Testing whether energies add for a sextic single well

A particle on the line has H = −d²/dx² + V with V = 2x⁶ − x³/4 − 2x (ħ²/2m = 1). E₀ is its lowest energy. Let e₁ and e₂ be the corresponding energies with V replaced by V₁ = x⁶ − x³/4 and by V₂ = x⁶ − 2x. Prove or refute the claim E₀ ≥ e₁ + e₂.

Bounds are rounded outwards (lower ones down, upper ones up). Percentages and bounds on e₁ + e₂ come from the rounded numbers as printed.

Adding the two Hamiltonians counts the kinetic energy twice, so the claim is not automatic. For real W(x), integrating ‖ψ′ + Wψ‖² by parts gives H = A†A + U, with A = d/dx + W and U = V + W′ − W². As A†A ≥ 0, H ≥ inf U, and a number lies under U if the difference can be written with no negative term.

For V₁. With W = bx³ + ax, U = (1 − b²)x⁶ − 2abx⁴ − x³/4 + (3b − a²)x² + a, and inf U is largest near a = 0.998 and b = 0.579. For W = 7x³/12 + x,
  W′ = 7x²/4 + 1 and W² = 49x⁶/144 + 7x⁴/6 + x²
  U = 95x⁶/144 − 7x⁴/6 − x³/4 + 3x²/4 + 1
  U − 35/36 = 95x⁶/144 − 7x⁴/6 − x³/4 + 3x²/4 + 1/36 = (x − 1)²[(95/144)x²(x + 1)² + (1/36)(x + 1)² + x²/8] + x²/48 ≥ 0
so e₁ ≥ 35/36 > 0.97.

For V₂. With W = kx³ + bx + a, U = (1 − k²)x⁶ − 2bkx⁴ − 2akx³ + (3k − b²)x² − (2ab + 2)x + b − a², and inf U is largest near a = −0.504, b = 1.04 and k = 0.692. For W = 2x³/3 + x − 1/2,
  W′ = 2x² + 1 and W² = 4x⁶/9 + 4x⁴/3 − 2x³/3 + x² − x + 1/4
  U = 5x⁶/9 − 4x⁴/3 + 2x³/3 + x² − x + 3/4
  U − 1/2 = 5x⁶/9 − 4x⁴/3 + 2x³/3 + x² − x + 1/4 = (x − 1/2)²[(5/9)(x² + x/2 − 1)² + (1/18)(x + 3/2)² + 17/360] + (9/80)(x − 7/9)² ≥ 0
so e₂ ≥ 1/2 = 0.5.

For V. Take ψ = φ = e^(−(x − 1/4)²), so that ψ′/φ = 1/2 − 2x. Averaging over the normalized φ², x is Gaussian with mean 1/4 and variance 1/4, so ⟨x⟩ = 1/4, ⟨x²⟩ = 5/16, ⟨x³⟩ = 13/64 and ⟨x⁶⟩ = 1741/4096. Then
  kinetic = ⟨4x² − 2x + 1/4⟩ = 5/4 − 1/2 + 1/4 = 1
  potential = ⟨2x⁶ − x³/4 − 2x⟩ = 1741/2048 − 13/256 − 1/2 = 613/2048
and E₀ ≤ 1 + 613/2048 = 2661/2048 < 1.30.

So E₀ ≤ 1.30 < 1.47 ≤ e₁ + e₂, and the claim is false. Numerically (uncertified) e₁ ≈ 1.141, e₂ ≈ 0.779 and E₀ ≈ 1.053, so the sum is off by 38% of the zero-point energy (2.31).